An exciton moving across a magnetic field

An electron and a hole with mass ratio m_h/m_e = 1.5 have pseudomomentum K = 0.5 across a field B = 1, which puts their guiding centres K/B = 0.5 apart. In units with reduced mass and Coulomb coupling 1, their relative motion has H = ½(p + A)² + 0.12(x − 0.5)² + 0.12y² − 1/r, with A = (−0.1y, 0.1x, 0). Enclose E, the lowest level with odd parity under z → −z, in the 3D continuum.

Bounds, including intermediate ones, are rounded outwards (lower ones down, upper ones up). Gaps and percentages come from the printed numbers.

Expanded, H = H₀ − 1/r with H₀ = ½p² + 0.125ρ² − 0.12x + 0.1L_z + 0.03, where ρ² = x² + y². Its normal modes have Ω⁴ − 0.52Ω² + 0.0576 = 0, or Ω = 0.4 and 0.6, and motion along z is free. So its spectrum in the sector starts at E₀ = 0.5.

By the diamagnetic inequality in the half-space z > 0, 0.285(p + A)² − 1/r ≥ −0.125/0.57. The rest of H is at least 0.3241, so E ≥ 0.1048. Giving 0.28p² to the attraction puts its level n = 2 at −0.125/0.56. Then H₀ − 0.28p² has Ω⁴ − 0.24Ω² + 0.01 = 0, or Ω = 0.23166 and 0.43166; and a classical minimum of −0.00168, so it's at least 0.3299. Together, E ≥ 0.1066. From above, the trial function r e^(−λr) with nℓ, m = 2p, 0 has ⟨H⟩ = 0.5λ² − 0.5λ + 0.03 + 0.375/λ², and λ = 1.1 gives E ≤ 0.3950.

To prove E ≥ ε, show that H − ε has no negative eigenvalue. For a share t of the kinetic energy, write H − ε = [t(p² + λ²)/2 − 1/r] + W. The bracket is diagonal in the Sturmians, which are Coulomb functions with the common exponent λ and ⟨1/r⟩ = 1. Its entries are tλn − 1, with n = radial nodes + ℓ + 1, so only the first few are negative. If W ≥ 0, then W ≥ WP(PWP)⁻¹PW for any projector P (Aronszajn), and with P on a few Sturmians that leaves a finite matrix. For one function φ, with w = ⟨s, Wφ⟩ on each Sturmian s, the determinant changes sign, so that one negative eigenvalue is lifted, if ⟨φ, Wφ⟩ + Σw²/(tλn − 1) < 0. Sturmians left out of a table have w = 0.

Take t = 0.33, λ = 1.2 and ε = 0.163. Then H₀ − 0.165p² has Ω⁴ − 0.355Ω² + 0.02480625 = 0, or Ω = 0.309268 and 0.509268; and a classical minimum of −6.28571e-4, so it's at least 0.40863. That is at least ε + tλ²/2 = 0.4006, so W ≥ 0. For the single Sturmian φ with nℓ, m = 2p, 0, which L_z annihilates,
  Wφ = [1.608/r − 0.853 + 0.125ρ² − 0.12x]φ.
The table has each operator's element between s and φ at λ = 1. By scaling, w is their sum with the weights −0.853/1.2 ≈ −0.710833, 0.125/1.2³ ≈ 0.0723380 and −0.12/1.2² ≈ −0.0833333, plus 1.608 for s = φ.
s (nℓ, m) | overlap | ρ² | x | w | tλn − 1 | w²/(tλn − 1)
2p, 0 | 2 | 6 | 0 | 0.62036 | −0.208 | −1.8502
3p, 0 | −1 | −9 | 0 | 0.059791 | 0.188 | 0.019016
3d, 1 | 0 | 0 | −3√2/2 | 0.17678 | 0.188 | 0.16623
3d, −1 | 0 | 0 | 3√2/2 | −0.17678 | 0.188 | 0.16623
4p, 0 | 0 | 9√10/5 | 0 | 0.41176 | 0.584 | 0.29032
4d, 1 | 0 | 0 | √3/2 | −0.072169 | 0.584 | 0.0089184
4d, −1 | 0 | 0 | −√3/2 | 0.072169 | 0.584 | 0.0089184
4f, 0 | 0 | −12√10/5 | 0 | −0.54901 | 0.584 | 0.51612
5p, 0 | 0 | −3√5/5 | 0 | −0.097052 | 0.98 | 0.0096113
5f, 0 | 0 | 6√5/5 | 0 | 0.19410 | 0.98 | 0.038444
The last column and ⟨φ, Wφ⟩ = 0.62036 add up to −0.0060 < 0. That lifts the bracket's only negative entry, so E ≥ 0.163.

Now P takes all Sturmians with n ≤ N. The upper bound is Rayleigh–Ritz's in the same shells, with its own λ, and both are checked in interval arithmetic.
N | functions | λ | t | lower | upper | gap/binding | seconds, given λ
2 | 1 | 1.2 | 0.33 | 0.163 | 0.40 | 0.93 | 0.02
3 | 4 | 1 | 0.39 | 0.191 | 0.343 | 0.60 | 0.02
4 | 10 | 1.2 | 0.29 | 0.206 | 0.279 | 0.29 | 0.02
6 | 35 | 1.5 | 0.19 | 0.232 | 0.2549 | 0.090 | 0.02
8 | 84 | 1.5 | 0.185 | 0.2416 | 0.2482 | 0.026 | 0.1
11 | 220 | 1.5 | 0.18 | 0.24506 | 0.24642 | 0.0054 | 0.2
15 | 560 | 2 | 0.11 | 0.24588 | 0.24603 | 5.9e-4 | 1
The binding energy obeys 0.25397 ≤ E₀ − E ≤ 0.25412, and relative gaps use its lower end. The earlier lower bounds fall short of the best upper one by 56% (diamagnetic inequality), 55% (shared kinetic energy) and 33% (one-function projection).

Keeping only the lowest angular momenta, at N = 11 and the same λ, with t searched afresh:
max ℓ | its weight in ψ at N = 15 (uncertified) | lower | upper
1 | 0.8119 | 0.165 | 0.36
2 | 0.0332 | 0.188 | 0.329
3 | 0.1204 | 0.221 | 0.272
4 | 0.0086 | 0.228 | 0.265
5 | 0.0193 | 0.2379 | 0.2529

The best Ritz function's moments (uncertified), with the first trial's in brackets, are ⟨1/r⟩ ≈ 0.404 (0.550), ⟨x²⟩ ≈ 1.07 (1.24), ⟨y²⟩ ≈ 0.899 (1.24), ⟨z²⟩ ≈ 8.94 (3.72), ⟨x⟩ ≈ 0.402 (0) and ⟨L_z⟩ ≈ −0.0163 (0).

Other levels, bounded the same way:
sector | level | lower | upper | level − E ≥ | ≤
even in z | 1 | −0.30996 | −0.30993 | −0.55599 | −0.55581

Varying K/B, which leaves E₀ the same:
K/B | binding at least | at most
0.05 | 0.25983 | 0.26019
0.3 | 0.25770 | 0.25812
0.5 | 0.25397 | 0.25412
0.65 | 0.24990 | 0.25035